The ground-state spin of Mn₈ as a triply bridged double cubane

All 8 sites are Mn²⁺ (s = 5/2). H = Σ J Sᵢ·Sⱼ over 15 bonds (model values, cm⁻¹):
J = 6 on 2–3, 2–4, 3–4, 5–6, 5–7, 6–7
J = 1 on 1–2, 1–3, 1–4, 2–7, 3–6, 4–5, 5–8, 6–8, 7–8
Without diagonalizing, which total spin from 0 to 20 has the least energy E(S)? M is the total Sᶻ.

Bounds are rounded outwards (lower ones down, upper ones up). Differences and the percentage come from the printed bounds.

Lieb–Mattis fails on the loop 1–2–3–1, with its 3 antiferromagnetic bonds. A best collinear state turns 2, 3, 5, 8 down and frustrates 1–4, 2–3, 5–8, 6–7, for an energy −281.25 + 2×87.5 = −106.25 and |M| = 0.

S(A) sums the spins on the sites A, and a ⊗ b → c gives the sizes of two spins and of their sum. In a coupled state Sᵢ acts as gᵢS(A) (projection theorem), with g = 1 at first. Joining A to B adds the energy K times the product S(A)·S(B), where K = Σ J gᵢgⱼ over the bonds between them:
  Align S(1,8) to 5: g = 1/2.
  S₅ with S₇, 5/2 ⊗ 5/2 → 2: product (6 − 8.75 − 8.75)/2 = −5.75, K = 6, energy −34.5; g scales by 1/2 and 1/2.
  S(5,7) with S₆, 2 ⊗ 5/2 → 1/2: product (0.75 − 6 − 8.75)/2 = −7, K = 2×6×(1/2) = 6, energy −42; g scales by (6 − 7)/0.75 = −4/3 and 7/3.
  S₂ with S₄, 5/2 ⊗ 5/2 → 3: product (12 − 8.75 − 8.75)/2 = −2.75, K = 6, energy −16.5; g scales by 1/2 and 1/2.
  S(2,4) with S(5,6,7), 3 ⊗ 1/2 → 7/2: product (15.75 − 12 − 0.75)/2 = 1.5, K = 2×1×(−2/3)×(1/2) = −2/3, energy −1; g scales by (12 + 1.5)/15.75 = 6/7 and 1/7.
  S(2,4,5,6,7) with S₃, 7/2 ⊗ 5/2 → 1: product (2 − 15.75 − 8.75)/2 = −11.25, K = 2×6×(3/7) + 1×(1/3) = 115/21, energy −1725/28; g scales by (15.75 − 11.25)/2 = 9/4 and −5/4.
  S(1,8) with S(2…7), 5 ⊗ 1 → 4: product (20 − 30 − 2)/2 = −6, K = 2×1×(1/2)×(27/28) + 1×(−5/4)×(1/2) + 2×1×(−3/14)×(1/2) + 1×(1/2)×(3/4) = 0.5, energy −3.
So min E ≤ −34.5 − 42 − 16.5 − 1 − 1725/28 − 3 = −4441/28, with S = 4. A matrix-product state certifies E(0) ≤ −167.66. Any sector with a lower bound above that is out.

Split H − 12.5M into solvable pieces, whose minima add up to a lower bound. M′ is a piece's own M:
  S₂·S₇ − M′ is least at 5/2 ⊗ 5/2 → 0: −8.75 − 1×0 = −8.75; likewise S₃·S₆ and S₄·S₅
  2.5 S(2,3,4)² − 7.5M′ is least at spin 1/2: 2.5×0.75 − 7.5×(1/2) = −1.875; likewise S(5,6,7)²
  0.5 S(1,2,3,4)² − 4M′ is least at spin 3: 0.5×12 − 4×3 = −6; likewise S(5,6,7,8)²
Bonds in several pieces get their full J: 5 + 1 = 6 on 2–3 (and bonds equivalent by symmetry). The pieces' fields total 4 on 1, 8; 7.5 + 4 + 1 = 12.5 on 2…7. The field missing on single spins costs at most 2×8.5×(5/2) = 42.5. Subtract the squares' s(s+1) terms, 166.25. The sum is −3×8.75 − 2×1.875 − 2×6 − 42.5 − 166.25 = −250.75, so at M = S, E(S) ≥ −250.75 + 12.5S. That reaches −167.66 at S ≈ 6.65, and excludes S ≥ 7.

A moment bound minimizes ⟨H⟩ requiring only ⟨O†O⟩ ≥ 0 for spin polynomials O of a given degree (at degree 3, scalars and vectors on connected sites), and that S² acts as S(S+1) in the moments used. Optimality adds two facts about a sector's lowest state: ⟨[H, Sᵢ·Sⱼ×Sₖ]⟩ = 0, and ⟨[O, [H, O]]⟩ ≥ 0 for O = Σ c Sᵢ·Sⱼ. Certified bounds on E(S) (costs are for S = 0), with a dash where one wasn't run:
S | multiplets | degree 1 (6 moments, <0.1 s) ≥ | degree 2 (59, <0.1 s) ≥ | + optimality (59, 0.2 s) ≥ | + degree 3 (305, 0.6 s) ≥ | trial ≤
0 | 2666 | −185.21 | −170.77 | −169.76 | −168.02 | −167.66
1 | 7700 | −185.20 | −170.73 | −169.74 | −168.00 | −167.59
2 | 11,900 | −185.18 | −170.65 | −169.66 | −167.91 | −167.45
3 | 14,875 | −185.14 | −170.51 | −169.53 | −167.75 | −167.23
4 | 16,429 | −185.10 | −170.27 | −169.33 | −167.54 | −158.60
5 | 16,576 | −184.73 | −169.70 | −168.81 | −167.00 | –
6 | 15,520 | −181.55 | −163.68 | – | – | –
The spins not listed are already excluded.

Degree 1 removes none; degree 2 removes S = 6; optimality removes none; degree 3 removes S = 4 and 5. E(0) is enclosed to 0.36 cm⁻¹ (0.21% of 167.66). The bounds don't decide among S = 0 to 3. The trial energy for S = 1 is 0.07 cm⁻¹ above that for 0, and E(1) is enclosed to 0.41.

Uncertified, symmetrized ⟨Sᵢ·Sⱼ⟩ at S = 0 in the last relaxation (trial state in brackets), for one bond of each symmetry class: −0.39 (−0.43) on 1–2, −4.15 (−4.13) on 2–3, −5.39 (−5.44) on 2–7.